Weighted clusters for a compass-type model on an eight-coordinated hexagonal net, K = (−1, −1)

Spins 1/2 with Pauli matrices σ = (X, Y, Z) sit on an infinite eight-coordinated hexagonal net. Its 3D cell has three sites (A1 to A3), and A2(−1,−2,0) is A2 shifted by (−1,−2,0) cells. Each cell's twelve bonds form two symmetry classes:
class 1, K₁ = −1: x-bonds A1–A2, A1–A2(−1,−2,0), A1–A3(0,0,−1), A1–A3(−2,−1,−1), A2–A3, A2–A3(−1,1,0) (making separate nets)
class 2, K₂ = −1: y-bonds A1–A2(1,0,0), A1–A2(−2,−2,0), A1–A3(0,−1,−1), A1–A3(−2,0,−1), A2–A3(−1,−1,0), A2–A3(0,2,0) (making separate nets)
H = Σ K σᵞᵢσᵞⱼ counts each bond once. Here γ is the bond's own axis. Bound the ground-state energy per site, e.

Bounds are rounded outwards (lower ones down, upper ones up), and a tiny safety margin can shift even round values. Gaps and percentages come from the printed numbers.

Let k₁, k₂ be the means of ⟨σᵞσᵞ⟩ over each class. Then e = −2k₁ − 2k₂. A site's half of its bonds splits by axis into anticommuting sums, with norms (2, 2) at A1. Their squares add, so e ≥ −√(2² + 2²) ≥ −2.8285.

Any state bounds e from above. These repeat a unit along the given cell vectors, perhaps with commuting or disjoint gates on top, so that interval arithmetic can evaluate them on the infinite lattice.
optimized unit | repeated by | e ≤
three unentangled spins | (1,0,0) (0,1,0) (0,0,1) | −2 + 10⁻⁶
three spins with 12 commuting gates exp(−iθSᶻSᶻ), one a bond, in local axes | (1,0,0) (0,1,0) (0,0,1) | −2.1221
one 15-site cluster | (2,−1,0) (1,2,0) (1,0,1) | −2.0504
one 15-site cluster joined by three 4-site and one 3-site gate | (3,2,0) (1,−1,0) (0,1,1) | −2.0752

For Anderson's cluster bound, spread one cell's total couplings, −6 for k₁ and −6 for k₂, over the matching terms in a cluster, to make an operator W. Averaged over its symmetry copies, ⟨W⟩ = 3e in the ground state, so e ≥ λ/3 for its lowest eigenvalue λ. The weights can be tuned, and other terms added with weights that cancel over equivalent places, since neither changes that average. These are six of 50 clusters tried with tuned weights, each the best trade-off of bound and simplicity in its size range, except V, picked as a weaker contrast:
I, a class-1 bond with three of its 14 neighbours: A1, A2, A1(−1,0,0), A2(−2,−2,0), A2(1,0,0)
II, A1 with four of its eight neighbours and two further sites: A1, A2, A2(−1,−2,0), A2(1,0,0), A2(−2,−2,0), A1(1,0,0), A1(−1,0,0)
III, A1 with six of its eight neighbours and two further sites: A1, A3(0,0,−1), A3(−2,−1,−1), A2, A2(−1,−2,0), A2(1,0,0), A2(−2,−2,0), A1(1,0,0), A1(−1,0,0)
IV, a square with six of its 24 neighbours and one further site: A1, A2, A1(−1,0,0), A2(−2,−2,0), A3(−2,0,0), A3(−1,−1,0), A2(−1,−1,0), A3(−1,1,0), A3(−2,−2,0), A2(−1,0,0), A2(−1,−2,0)
V, a square with six of its 24 neighbours and one further site: A1, A2, A1(2,2,0), A2(1,0,0), A3(1,0,0), A3(−1,1,0), A1(1,1,1), A1(1,0,0), A1(1,2,0), A2(−1,−2,0), A2(2,2,0)
VI, a square with eight of its 24 neighbours and one further site: A1, A2, A1(−1,0,0), A2(−2,−2,0), A3(−2,0,0), A3(−1,−1,0), A2(−1,−1,0), A3(−1,1,0), A3(−2,−2,0), A2(−1,0,0), A2(−1,−2,0), A2(1,0,0), A2(−3,−2,0)

The table has certified lower bounds on e, with the number of free weights in brackets. The gap is from a row's best bound to the best trial state's energy, relative to that energy's magnitude, 2.1221.
cluster | sites | bonds by class | equal weights | tuned weights | added pair terms | added four-site terms | gap | seconds
I | 5 | 2+3 | −2.6856 | −2.6667 (3) | −2.6667 (9) | −2.6667 (15) | 26% | 0.1
II | 7 | 4+4 | −2.5244 | −2.4945 (2) | −2.4945 (9) | −2.4945 (15) | 18% | 0.2
III | 9 | 6+4 | −2.5597 | −2.4859 (3) | −2.4859 (12) | not run | 17% | 0.3
IV | 11 | 8+6 | −2.4956 | −2.4440 (5) | −2.4360 (36) | not run | 15% | 2
V | 11 | 8+6 | −2.6941 | −2.5526 (5) | −2.5526 (18) | not run | 20% | 1
VI | 13 | 8+8 | −2.4313 | −2.3915 (6) | −2.3912 (51) | not run | 13% | 28
On VI, tuned weights close 13% of the gap from −2.4313 and added pair terms 0.097%. The 9 sites of III beat the 11 of V by 0.0667.

Number the sites of VI from 1 to 13. Each row's terms share its weight evenly.
for | terms | equal weight | mean in a ground state of that W | tuned weight
k₁ | 1–2, 3–4 | −1.5 | 0.541 | −2.5
k₁ | 1–11, 3–10 | −1.5 | 0.676 | −0.8
k₁ | 2–8, 4–9 | −1.5 | 0.617 | −1.5
k₁ | 5–7, 6–7 | −1.5 | 0.597 | −1.2
k₂ | 1–4, 2–3 | −1.5 | 0.541 | −2.5
k₂ | 1–12, 3–13 | −1.5 | 0.676 | −0.8
k₂ | 2–6, 4–5 | −1.5 | 0.617 | −1.5
k₂ | 7–8, 7–9 | −1.5 | 0.597 | −1.2
Equal weights let k₂ be 0.541 on 1–4 but 0.676 on the equivalent 1–12. Tuning gives these two terms the weights −1.3 and −0.40, and both means become 0.598 in a mixture of the tuned W's lowest states. With these rounded weights, interval Cholesky factorization proves W ≥ −7.1747, so e ≥ −2.3916. The table's −2.3915 comes from a separate certificate, with the weights tuned to seven decimals.

The best lower bound is the table's entry for VI with added pair terms, whose certificate isn't printed. So −2.3912 ≤ e ≤ −2.1221, which is 0.1221 to 0.3912 below the unentangled state's −2.
uncertified mean | optimum of cluster VI | best trial state | difference × coefficient in e
k₁ | 0.5978 | 0.1193 | 0.9570
k₂ | 0.5978 | 0.9417 | −0.6878
The last column adds up to 0.2692, which differs from cluster VI's gap of 0.2691 owing to rounding.

Retuning cluster IV, without added terms, at other values of K₂ gives these bounds, beside its uncertified means:
K₂ | e ≥ | k₁ | k₂
−1.75 | −3.6760 | 0.21 | 0.93
−1.5 | −3.2196 | 0.28 | 0.89
−1.25 | −2.7952 | 0.40 | 0.79
−0.75 | −2.2147 | 0.85 | 0.34
−0.5 | −2.0873 | 0.95 | 0.18
0 | −2.0001 | 1.00 | 0.00
Used as a trial state at another K₂, the original ground state has energy e + (2k₂)(K₂ + 1), which can't be below that row's bound. Since e ≤ −2.1221, K₂ = 0 gives k₂ ≥ (−2.0001 + 2.1221)/2 ≥ 0.061.